Ten quantum particles joined as a tree with six leaves: bounds from springs

Ten distinguishable particles of mass 1, except that number 1 has mass 4, move in the one-dimensional continuum at zero total momentum. They are bonded along 1–2, 1–3, 1–5, 2–6, 3–4, 6–7, 6–8, 6–9, 6–10, and H = Σpᵢ²/2mᵢ + Σ_bonds v(r), with ħ = 1. Bound the ground-state energy E for v = √r and v = r³.

Bounds are rounded outwards (lower ones down, upper ones up), and the constants in their formulas in the safe direction. Percentages come from the printed numbers.

If the kinetic energy is at least Σap², with each p conjugate to its bond, then E is at least the sum of the lowest levels e(a) of ap² + v. The naive split divides each particle's 1/2m equally among its bonds. Any springs kr²/2 on the bonds give a split that wastes nothing: if their ground state has ⟨r²⟩ = (1/2)D on a bond, then a = kD²/2 and p = Σₗ⟨rₗ·r⟩pₗ/⟨r²⟩ (optimized Hall–Post). In the tables D, a and e are rounded down in turn, and sums count each bond of a row. For k = 1 the normal modes' z = ω² solve (z − 1)³(4z⁶ − 51z⁵ + 225z⁴ − 441z³ + 391z² − 137z + 13) = 0, and are 0.147, 0.517, 1, 1, 1, 1.27, 2.04, 2.73, 6.04, so Σω = ΣD ≈ 10.77.
bonds | naive a | D | a
1–2 | 1/24 + 1/4 = 7/24 | 0.979893 | 0.480095
1–3 | 1/24 + 1/4 = 7/24 | 1.018595 | 0.518767
1–5 | 1/24 + 1/2 = 13/24 | 1.105367 | 0.610918
2–6 | 1/4 + 1/10 = 7/20 | 1.169817 | 0.684235
3–4 | 1/4 + 1/2 = 3/4 | 1.348410 | 0.909104
6–7, 6–8, 6–9, 6–10 | 1/10 + 1/2 = 3/5 | 1.286648 | 0.827731

For v = √r, scaling gives e(a) ≥ 1.05961 a^(1/5). The best springs obey k ∝ 1/D^(3/4), solved by iteration (0.1 s) and rounded.
bond | naive e | e at k = 1 | tuned k | D | a | e
1–2 | 0.8281 | 0.91497 | 1 | 0.99365 | 0.49367 | 0.92009
1–3 | 0.8281 | 0.92926 | 0.96 | 1.05188 | 0.53109 | 0.93364
1–5 | 0.9373 | 0.96015 | 0.88 | 1.17769 | 0.61025 | 0.95994
2–6 | 0.8589 | 0.98217 | 0.83 | 1.27829 | 0.67812 | 0.98040
3–4 | 1.0003 | 1.03960 | 0.7 | 1.59604 | 0.89157 | 1.03556
6–7 (×4) | 0.9567 | 1.02029 | 0.74 | 1.49314 | 0.82490 | 1.01959
Summing over bonds gives E ≥ 8.2795 (naive), 8.90731 (k = 1) and 8.90799 (tuned k). Parabolas α + 0.761 kr²/2 that touch v lie above it, so envelope theory gives Σα + (1/2)Σω ≤ 6.3049 + 4.8189 × √0.761, and E ≤ 10.5087. A Gaussian with variances sD has ⟨H⟩ ≤ 1.2048/s + 7.9438 s^(1/4), so E ≤ 8.9852 at s = 0.67. Write it as exp(−ρ²/4s). Any function of this hyperradius ρ sees at most −0.53547∇² + 4.6846 √ρ in 9 dimensions, the operator that reproduces those terms, so E ≤ 8.9694. On a tree, a product of two-body ground states has no cross terms, so E ≤ 3 e(5/8) + 6 e(1) ≤ 9.2514, as e(1) ≤ 1.05962.
Thus 8.90799 ≤ E ≤ 8.9694. Relative to the best upper bound, the three splits fall short by 7.7%, 0.69% and 0.68%, and the envelope misses by 17%. Tuning the springs closes 1% of the gap left at k = 1.

For v = r³, scaling gives e(a) ≥ 1.02294 a^(3/5). The best springs obey k ∝ √D, solved by iteration (0.1 s) and rounded.
bond | naive e | e at k = 1 | tuned k | D | a | e
1–2 | 0.4884 | 0.65863 | 0.88 | 1.039193 | 0.475165 | 0.65457
1–3 | 0.4884 | 0.68997 | 0.89 | 1.074829 | 0.514089 | 0.68623
1–5 | 0.7080 | 0.76109 | 0.92 | 1.152648 | 0.611154 | 0.76127
2–6 | 0.5448 | 0.81465 | 0.94 | 1.208367 | 0.686270 | 0.81610
3–4 | 0.8607 | 0.96609 | 1 | 1.352863 | 0.915119 | 0.96992
6–7 (×4) | 0.7529 | 0.91323 | 0.98 | 1.300468 | 0.828696 | 0.91387
Summing over bonds gives E ≥ 6.1019 (naive), 7.54335 (k = 1) and 7.54357 (tuned k). Parabolas α + 2.06 kr²/2 that touch v lie below it, so envelope theory gives Σα + (1/2)Σω ≥ −1.2564 + 5.2590 × √2.06, and E ≥ 6.2916. A Gaussian with variances sD has ⟨H⟩ ≤ 1.3148/s + 19.541 s^(3/2), so E ≤ 7.5855 at s = 0.289. Functions of its hyperradius see at most −0.58436∇² + 0.66968 ρ³ in 9 dimensions, so E ≤ 7.5740. On a tree, a product of two-body ground states has no cross terms, so E ≤ 3 e(5/8) + 6 e(1) ≤ 8.4525, as e(1) ≤ 1.02295.
Thus 7.54357 ≤ E ≤ 7.5740. Relative to the best upper bound, the three splits fall short by 19%, 0.40% and 0.40%, and the envelope misses by 17%. Tuning the springs closes under 1% of the gap left at k = 1.